Weighted clusters for the spin-1/2 Heisenberg model on a six-coordinated tetragonal net, J = (1, 1, 1)

Spins 1/2 sit on an infinite six-coordinated tetragonal net. Its 3D cell has four sites (A1 to A4), and A3(−1,0,1) is A3 shifted by (−1,0,1) cells. Each cell's twelve bonds form three symmetry classes:
class 1, J₁ = 1: A1–A3(−1,0,1), A1–A3(−1,0,−1), A2–A4(0,1,1), A2–A4(0,1,−1) (making chains)
class 2, J₂ = 1: A1–A2, A1–A4, A2–A3, A3–A4 (making squares)
class 3, J₃ = 1: A1–A1(0,0,1), A2–A2(0,0,1), A3–A3(0,0,1), A4–A4(0,0,1) (making chains)
H = Σ J Sᵢ·Sⱼ counts each bond once, with ħ = 1. Bound the ground-state energy per site, e.

Bounds are rounded outwards (lower ones down, upper ones up), and a tiny safety margin can shift even round values. Gaps and percentages come from the printed numbers.

Let c₁, c₂, c₃ be the means of ⟨S·S⟩ over each class. Then e = c₁ + c₂ + c₃. Adding angular momenta shows 2c₁ + 2c₂ + 2c₃ ≥ −2 on a six-arm star (A1, A2, A4, A1(0,0,1), A1(0,0,−1), A3(−1,0,1), A3(−1,0,−1)). Multiplying by 0.5 gives e ≥ −1.0000.

Any state bounds e from above. These repeat a unit along the given cell vectors, perhaps with commuting or disjoint gates on top, so that interval arithmetic can evaluate them on the infinite lattice.
optimized unit | repeated by | e ≤
eight unentangled spins | (1,0,0) (0,1,0) (0,0,2) | −0.75 + 10⁻⁶
eight spins with 24 commuting gates exp(−iθSᶻSᶻ), one a bond, in local axes | (1,0,0) (0,1,0) (0,0,2) | −0.8848
one 16-site cluster | (1,0,0) (0,1,0) (0,0,4) | −0.8383
one 16-site cluster joined by four 4-site gates | (1,0,0) (0,1,2) (0,0,4) | −0.8776

For Anderson's cluster bound, spread one cell's total couplings, 4 for c₁, 4 for c₂ and 4 for c₃, over the matching terms in a cluster, to make an operator W. Averaged over its symmetry copies, ⟨W⟩ = 4e in the ground state, so e ≥ λ/4 for its lowest eigenvalue λ. The weights can be tuned, and other terms added with weights that cancel over equivalent places, since neither changes that average. These are five of 38 clusters tried with tuned weights, each the best trade-off of bound and simplicity in its size range, except IV, picked as a weaker contrast:
I, A1 with its six neighbours and one further site: A1, A2, A4, A3, A1(0,0,1), A1(0,0,−1), A3(−1,0,1), A3(−1,0,−1)
II, A1 with its six neighbours and three further sites: A1, A1(0,0,1), A1(0,0,−1), A3(−1,0,0), A3(−1,0,1), A3(−1,0,−1), A2, A4, A2(−1,0,0), A4(−1,0,0)
III, a square with six of its 14 neighbours and two further sites: A1, A1(0,0,1), A3(−1,0,0), A3(−1,0,−1), A1(0,0,−1), A3(−1,0,1), A2, A4, A2(−1,0,0), A4(−1,0,0), A3, A1(−1,0,0)
IV, A1 with its six neighbours and six further sites: A1, A1(0,0,1), A1(0,0,−1), A3(−1,0,0), A2, A4, A3, A3(−1,0,1), A3(−1,0,−1), A2(0,0,1), A2(0,0,−1), A4(0,0,1), A4(0,0,−1)
V, a square with its twelve neighbours: A1, A1(0,0,1), A3(−1,0,0), A3(−1,0,1), A1(0,0,−1), A1(0,0,2), A3(−1,0,−1), A3(−1,0,2), A2, A4, A2(−1,0,0), A2(0,0,1), A4(−1,0,0), A4(0,0,1), A2(−1,0,1), A4(−1,0,1)

The table has certified lower bounds on e, with the number of free weights in brackets. The gap is from a row's best bound to the best trial state's energy, relative to that energy's magnitude, 0.8848.
cluster | sites | bonds by class | equal weights | tuned weights | added pair terms | added four-site terms | gap | seconds
I | 8 | 2+4+2 | −1.0805 | −1.0001 (1) | −1.0001 (3) | none free | 13% | 0.3
II | 10 | 4+4+4 | −0.9929 | none free | −0.9805 (1) | none free | 11% | 0.5
III | 12 | 4+8+4 | −1.0750 | −0.9928 (1) | −0.9786 (3) | none free | 11% | 0.8
IV | 13 | 4+8+8 | −1.0911 | −0.9990 (5) | −0.9905 (15) | not run | 12% | 2
V | 16 | 6+8+10 | −1.0721 | −0.9830 (3) | −0.9762 (6) | not run | 10% | 12
On V, tuned weights close 48% of the gap from −1.0721 and added pair terms 3.6%. The 12 sites of III beat the 13 of IV by 0.0119.

Number the sites of II from 1 to 10. Each row's terms share its weight evenly.
for | terms | weight
c₁ | 1–5, 1–6, 2–4, 3–4 | 4
c₂ | 1–7, 1–8, 4–9, 4–10 | 4
c₃ | 1–2, 1–3, 4–5, 4–6 | 4
For total Sᶻ = 1, 2, 3, 4, 5, W's lowest levels are −3.9715, −3.9715, −3.9715, −0.8508, 3.0000, and no other sector goes below the least of them. Interval Cholesky factorization proves W ≥ −3.9715, so e ≥ −0.9929.

That optimum still tells apart operators that the lattice makes equivalent. Added terms equalize the set below.
added terms | mean beforehand | weight
S·S on 1–4 | 0.214 | −2.1
S·S on 2–5, 3–6 | 0.250 | 2.1
The three earlier weights are now 4, 4, 4. With this rounding, W ≥ −3.9221, so e ≥ −0.9806, a gain of 0.0123. The table's −0.9805 comes from a separate certificate, with the weights tuned to seven decimals.

The best lower bound is the table's entry for V with added pair terms, whose certificate isn't printed. So −0.9762 ≤ e ≤ −0.8848, which is 0.1348 to 0.2262 below the unentangled state's −0.75. Quantum Monte Carlo on 896 sites at temperature 1/40 gives an uncertified −0.9047 ± 0.0002, 78% of the way from the lower bound to the upper.
uncertified mean | optimum of cluster V | best trial state | difference × coefficient in e
c₁ | −0.3245 | −0.2949 | 0.0296
c₂ | −0.3284 | −0.2949 | 0.0335
c₃ | −0.3233 | −0.2949 | 0.0284
The last column adds up to 0.0915, which differs from cluster V's gap of 0.0914 owing to rounding.

Retuning cluster III, without added terms, at other values of J₃ gives these bounds, beside its uncertified means:
J₃ | e ≥ | c₁ | c₂ | c₃
0.25 | −0.7901 | −0.38 | −0.37 | −0.20
0.5 | −0.8461 | −0.36 | −0.36 | −0.25
0.75 | −0.9145 | −0.35 | −0.35 | −0.29
1.25 | −1.0788 | −0.31 | −0.32 | −0.36
1.5 | −1.1713 | −0.30 | −0.30 | −0.38
2 | −1.3710 | −0.27 | −0.27 | −0.42
Used as a trial state at another J₃, the original ground state has energy e + (c₃)(J₃ − 1), which can't be below that row's bound. Since e ≤ −0.8848, J₃ = 2 gives c₃ ≥ (−1.3710 + 0.8848)/1 ≥ −0.487 and J₃ = 0.25 gives c₃ ≤ (−0.7901 + 0.8848)/(−0.75) ≤ −0.126.